Quantum Max Cut on a tree with 5 vertices

On 5 qubits, hᵢⱼ = (1 − SWAPᵢⱼ)/2 projects on a singlet. Bound the top eigenvalue λ of Σ hᵢⱼ over the 4 edges 1–2, 2–3, 2–4, 2–5.

Bounds are rounded outwards (lower ones down, upper ones up). Percentages come from the printed bounds, and the share of λ that the cut achieves is rounded down.

Any state's score bounds λ from below. A maximum cut, {1,3,4,5} | {2}, takes every edge, and scores 4/2 as a product state. Singlets on the matching 2–5 leave 1/4 on the other edges, and score 1 + 3/4 = 1.75.

From above, a star of d edges has Σh ≤ (d+1)/2, so the positive parts of 2⟨h⟩ − 1 form a fractional matching. Its dual, yᵢ + yⱼ ≥ 1 with y = 1 on {2} (0 elsewhere), gives λ ≤ (4 + 1)/2 = 2.5.

Squares of Hermitian operators are nonnegative, and expand by h² = h and {hᵢⱼ, hᵢₖ} = (hᵢⱼ + hᵢₖ − hⱼₖ)/2.
  (5 − 2(h₁₂ + h₂₃ + h₂₄ + h₂₅))² = 25 − 10(h₁₂ + h₂₃ + h₂₄ + h₂₅) − 2(h₁₃ + h₁₄ + h₁₅ + h₃₄ + h₃₅ + h₄₅), weight 1
The weighted sum is ≥ 0, with constant 25. Dropping non-edges, each coefficient of −h should reach 10:
  1–2, 2–3, 2–4, 2–5: 10
So λ ≤ 25/10 = 2.5.

An eigenstate of total spin 3/2 attains this, so λ = 2.5 exactly. At level k of a hierarchy, a semidefinite program finds the best sum of squares of degree-k polynomials in Paulis or swaps:
  Pauli level 1 (2 moments): λ ≤ 4.0001, 60% off
  swap level 1 (4 moments): λ ≤ 2.50001, <0.001% off

Total spin 5/2 scores 0. For each lower total spin S, the top eigenvalue, and its bound from swap level 1 with ⟨hS²⟩ = S(S+1)⟨h⟩ imposed:
  S = 3/2, irrep [4,1], dimension 5 − 1 = 4: 2.5; bound 2.501
  S = 1/2, irrep [3,2], dimension 10 − 5 = 5: 2; bound 2.001
Only S = 3/2 has a bound reaching λ.

By the printed squares alone, the cut achieves 2/2.5 ≥ 80.0% of λ.